Temple and Schur bounds for Ni₃Cr₂ as a 5-site fragment of the triangular lattice

Sites 1, 2, 5 are Ni²⁺ (s = 1); sites 3, 4 are Cr³⁺ (s = 3/2). H = Σ J Sᵢ·Sⱼ over 5 bonds (model values, cm⁻¹):
J = 20 on 1–3, 1–4, 2–3, 4–5
J = 4 on 3–4
Bound E(S), the lowest energy of total spin S, and find the ground state's spin.

Bounds are rounded outwards (lower ones down, upper ones up), and the squared elements w and the terms of Schur's sum are rounded up. Errors and differences come from the printed numbers.

With S(…) summing spins, H is H₀ = 20 S(1,5)·S₄ + 20 S₂·S₃ plus V = 20 S₁·S₃ + 4 S₃·S₄. If S(1,5), S(1,4,5) and S(2,3) have spins a, b and c, H₀ has Kambe's levels ε = −10 a(a+1) + 10 b(b+1) + 10 c(c+1) − 95. Piece by piece,
  4 S₃·S(1,4) ≥ −4×(3/2)×(5/2 + 1) = −21
  16 S₁·S₃ ≥ −16×1×(3/2 + 1) = −40
Pairs in several pieces get their full J: 16 + 4 = 20 on 1–3. So V ≥ −21 − 40 = −61.

By Weyl, a sector's nth level is at least its nth ε − 61; ρ is this bound for n = 2. Its first Kambe state has ⟨H⟩ = η ≥ E, where each bond of V adds J × projection factors × the dot product of the groups it joins. V's squared elements w to other states follow from 6j symbols, and only nonzero ones are listed. Temple gives E ≥ η − Σw/(ρ − η) if η < ρ. The Schur complement gives E ≥ L if L < ρ and Σ w/(ε − 61 − L) ≤ η − L.

S = 0, 7 multiplets: (a, b, c) = (2, 1/2, 1/2) at ε = −140, (1, 1/2, 1/2) at −100, (2, 3/2, 3/2) at −80, (1, 3/2, 3/2) at −40, …
  η = −140 + 20×(5/3)×(−3/4) + 4×(5/3)×(−1)×(−3/4) = −160, and ρ = −161.
  To (1, 1/2, 1/2) at −100: w = 20²×125/144 < 347.3
  To (2, 3/2, 3/2) at −80: w = (20 − 2×4)²×5/8 = 90
  To (1, 3/2, 3/2) at −40: w = 20²×5/72 < 27.78
  Temple fails, as η ≥ ρ.
  Schur: L = −180.47 works, as 347.3/19.47 + 90/39.47 + 27.78/79.47 ≤ 17.838 + 2.281 + 0.35 = 20.469 ≤ 20.47.

S = 1, 18 multiplets: (a, b, c) = (2, 1/2, 1/2) at ε = −140, (2, 1/2, 3/2) at −110, (2, 3/2, 1/2) at −110, (1, 1/2, 1/2) at −100, …
  η = −140 + 20×(5/3)×(1/4) + 4×(5/3)×(−1)×(1/4) = −400/3, between −133.334 and −133.333, and ρ = −171.
  To (2, 1/2, 3/2) at −110: w = (20 − 4)²×5/9 < 142.3
  To (2, 3/2, 1/2) at −110: w = (20 − 2×4)²×25/36 = 100
  To (1, 1/2, 1/2) at −100: w = 20²×125/1296 < 38.59
  To (2, 3/2, 3/2) at −80: w = (20 − 2×4)²×25/72 = 50
  To (1, 1/2, 3/2) at −70: w = 20²×25/81 < 123.5
  To (1, 3/2, 1/2) at −70: w = 20²×25/324 < 30.87
  To (1, 3/2, 3/2) at −40: w = 20²×25/648 < 15.44
  Temple fails, as η ≥ ρ.
  Schur: L = −177.55 works, as 142.3/6.55 + 100/6.55 + 38.59/16.55 + 50/36.55 + 123.5/46.55 + 30.87/46.55 + 15.44/76.55 ≤ 21.726 + 15.268 + 2.332 + 1.368 + 2.654 + 0.664 + 0.202 = 44.214 ≤ 44.216.

S = 2, 21 multiplets: (a, b, c) = (2, 1/2, 3/2) at ε = −110, (2, 3/2, 1/2) at −110, (2, 3/2, 3/2) at −80, (1, 1/2, 3/2) at −70, …
  η = −110 + 20×(11/15)×(3/4) + 4×(11/15)×(−1)×(3/4) = −101.2. The lowest ε is degenerate, so Weyl's E ≥ −171 stands.

S = 3, 17 multiplets: (a, b, c) = (2, 3/2, 3/2) at ε = −80, (2, 1/2, 5/2) at −60, (2, 5/2, 1/2) at −60, (1, 3/2, 3/2) at −40, …
  η = −80 + 20×(2/5)×(11/15)×(9/4) + 4×(11/15)×(1/5)×(9/4) = −65.48, and ρ = −121.
  To (2, 1/2, 5/2) at −60: w = (20 − 2×4)²×9/40 = 32.4
  To (2, 5/2, 1/2) at −60: w = (20 − 2×4)²×7/24 = 42
  To (1, 3/2, 3/2) at −40: w = 20²×121/625 = 77.44
  To (2, 3/2, 5/2) at −30: w = (2×20 + 4)²×36/625 < 111.6
  To (2, 5/2, 3/2) at −30: w = (20 − 2×4)²×847/1875 < 65.05
  To (1, 1/2, 5/2) at −20: w = 20²×1/8 = 50
  To (1, 5/2, 1/2) at −20: w = 20²×1/72 < 5.556
  To (1, 3/2, 5/2) at 10: w = 20²×64/625 = 40.96
  To (1, 5/2, 3/2) at 10: w = 20²×121/5625 < 8.605
  To (2, 5/2, 5/2) at 20: w = (20 − 2×4)²×189/2500 < 10.89
  To (1, 5/2, 5/2) at 60: w = 20²×9/2500 = 1.44
  Temple fails, as η ≥ ρ.
  Schur: L = −122.63 works, as 32.4/1.63 + 42/1.63 + 77.44/21.63 + 111.6/31.63 + 65.05/31.63 + 50/41.63 + 5.556/41.63 + 40.96/71.63 + 8.605/71.63 + 10.89/81.63 + 1.44/121.63 ≤ 19.878 + 25.767 + 3.581 + 3.529 + 2.057 + 1.202 + 0.134 + 0.572 + 0.121 + 0.134 + 0.012 = 56.987 ≤ 57.15.

Diagonalization certifies −166.7912 ≤ E(0) ≤ −166.7911. Errors from that upper end, relative to η − E ≈ −160 + 166.7911 = 6.7911, with Schur and Ritz keeping the lowest Kambe states exactly:
  Weyl: ≥ −201 (504%)
  1 state: ≥ −180.47 (201%), ≤ −160 (100%)
  2 states: ≥ −167.61 (12%), ≤ −165.31 (22%)
  3 states: ≥ −167.19 (5.9%), ≤ −165.90 (13%)
  5 states: ≥ −166.7912 (<0.01%), ≤ −166.7908 (<0.01%)
Second-order perturbation theory, −160 − 347.3/40 − 90/60 − 27.78/100 ≈ −170.46, is too low by 54% of η − E.

For other spins Weyl gives E(4) ≥ −91 from (2, 3/2, 5/2), E(5) ≥ −41 from (2, 5/2, 5/2), E(6) ≥ 29 from (2, 7/2, 5/2). That leaves S = 0, 1 and 2 open. With every sector diagonalized, E(0) ≤ −166.7911 and any other spin has E ≥ −151.488, so 0 is lowest, by at least 15.3031 cm⁻¹.